Temple and Lehmann bounds for the Deutsch potential in the g wave

In the continuum in three dimensions, H = −½∇² + V(r) in atomic units, with V(r) = −(1 − e^(−r))/r. Bound the lowest level E with ℓ = 4, using N-term polynomials in r times r⁵ e^(−0.2r) or in r² times r⁵ e^(−0.0035r²) as reduced radial functions. Errors are relative to the binding energy.

Bounds are rounded outwards (lower ones down, upper ones up), and Temple's parameter ρ is rounded down. Errors and the gap come from the printed numbers; errors marked "under" are worst cases, rounded up.

Temple's bound, E ≥ ⟨H⟩ − σ²/(ρ − ⟨H⟩) with σ² = ⟨H²⟩ − ⟨H⟩², follows from (H − E)(H − ρ) ≥ 0. It needs a ρ above ⟨H⟩ and no higher than the rest of this sector's spectrum. Interval arithmetic shows V ≥ −1/r. That Coulomb potential, a constant plus ½[−b/r] with b = 2, adds ½[−b²/(2n + 10)²] to that constant for n nodes. It therefore has its second level at ½[−(2/12)²] ≈ −0.013889, so take ρ = −0.0139. For reference, node counting gives −0.0199998555 < E < −0.0199998553. The tables give the N-term Ritz upper bound, that state's variance and Temple bound, and Lehmann's lower bound. Brackets give errors from the middle of the node count's interval.

For u = r⁵ e^(−0.2r), Hu/u = e^(−r)/r − 0.02. ⟨e^(−r)/r⟩ = 1024/7061881225 ≈ 1.45004×10⁻⁷, so ⟨H⟩ ≈ −0.019999854996. The square is 0.0004 − 0.04e^(−r)/r + e^(−2r)/r², so ⟨H²⟩ ≈ 0.00040000000000 − 0.00000000580015 + 0.00000000017641 ≈ 0.0003999943763 and σ² ≈ 1.764×10⁻¹⁰. Temple subtracts (1.764×10⁻¹⁰)/0.006100 ≈ 2.892×10⁻⁸.
With u normalized and ru added, the matrices of 1, H and H² are S ≈ [[1, 27.5], [27.5, 825]], H ≈ [[−0.0199999, −0.549999], [−0.549999, −16]] and G ≈ [[0.000399994, 0.0109999], [0.0109999, 0.314443]]. From the unrounded entries, Ritz's equation is λ² + 0.032726242904λ + 0.00025452591265 ≈ 0. Lehmann's bound, the best Temple bound in the span, is the root below ρ of det(G − ρH − λ(H − ρS)), here λ² + 0.0226765778λ + 0.0000535335770 ≈ 0.
N | Ritz | its σ² | its Temple bound | Lehmann
1 | −0.01999985499 (under 3×10⁻⁶%) | 1.76×10⁻¹⁰ | −0.019999884 (0.00014%) | −0.019999884 (0.00014%)
2 | −0.01999985501 (under 3×10⁻⁶%) | 1.76×10⁻¹⁰ | −0.019999884 (0.00014%) | −0.019999884 (0.00014%)
3 | −0.01999985503 (under 3×10⁻⁶%) | 1.73×10⁻¹⁰ | −0.019999884 (0.00014%) | −0.019999883 (0.00014%)
At N = 3, the Ritz state's innermost 1% of probability carries over 99% of σ², and its outermost 1% carries under 1%.

For u = r⁵ e^(−0.0035r²), Hu/u = −1/r + 0.0385 − 0.0000245r² + e^(−r)/r. ⟨1/r⟩ = 64√70/(7875√π) ≈ 0.0383622, ⟨r²⟩ = 5500/7 ≈ 785.714 and ⟨e^(−r)/r⟩ ≈ 9.96041×10⁻⁹, so ⟨H⟩ ≈ −0.0191122. The square is 1/r² − 0.077/r + 0.00148225 + 0.000049r − 0.0000018865r² + 0.00000000060025r⁴ − 2e^(−r)/r² + 0.077e^(−r)/r − 0.000049r e^(−r) + e^(−2r)/r², so ⟨H²⟩ ≈ 0.001555556 − 0.002953889 + 0.001482250 + 0.001342677 − 0.001482250 + 0.000437938 − 0.000000002 + 0.000000001 − 4×10⁻¹¹ + 4×10⁻¹² ≈ 0.00038228 and σ² ≈ 0.00001700. Temple subtracts 0.00001700/0.005212 ≈ 0.003262.
Adding r²u gives S ≈ [[1, 785.714], [785.714, 729592]], H ≈ [[−0.0191122, −15.0266], [−15.0266, −12978.1]] and G ≈ [[0.000382279, 0.298276], [0.298276, 249.789]]. From the unrounded entries, Ritz's equation is λ² + 0.0294806λ + 0.000198162 ≈ 0. Lehmann's is λ² + 0.0201023λ − 0.0000479463 ≈ 0.
N | Ritz | its σ² | its Temple bound | Lehmann
1 | −0.01911 (4.4%) | 0.0000170 | −0.0224 (12%) | −0.0224 (12%)
2 | −0.01911 (4.4%) | 0.0000170 | −0.0224 (12%) | −0.0223 (12%)
3 | −0.01978 (1.1%) | 8.18×10⁻⁶ | −0.0212 (6.0%) | −0.02073 (3.7%)
4 | −0.01979 (1.0%) | 7.97×10⁻⁶ | −0.0212 (6.0%) | −0.02072 (3.6%)
6 | −0.019932 (0.34%) | 4.39×10⁻⁶ | −0.02066 (3.3%) | −0.02033 (1.7%)
8 | −0.019971 (0.14%) | 2.58×10⁻⁶ | −0.02040 (2.0%) | −0.02016 (0.80%)
At N = 8 (2.1 s), the Ritz state's innermost 1% of probability carries 62% of σ², and its outermost 1% carries 4%.

With ρ = −0.0139, the tables give at best −0.019999883 ≤ E ≤ −0.01999985503, a gap of 0.00014%.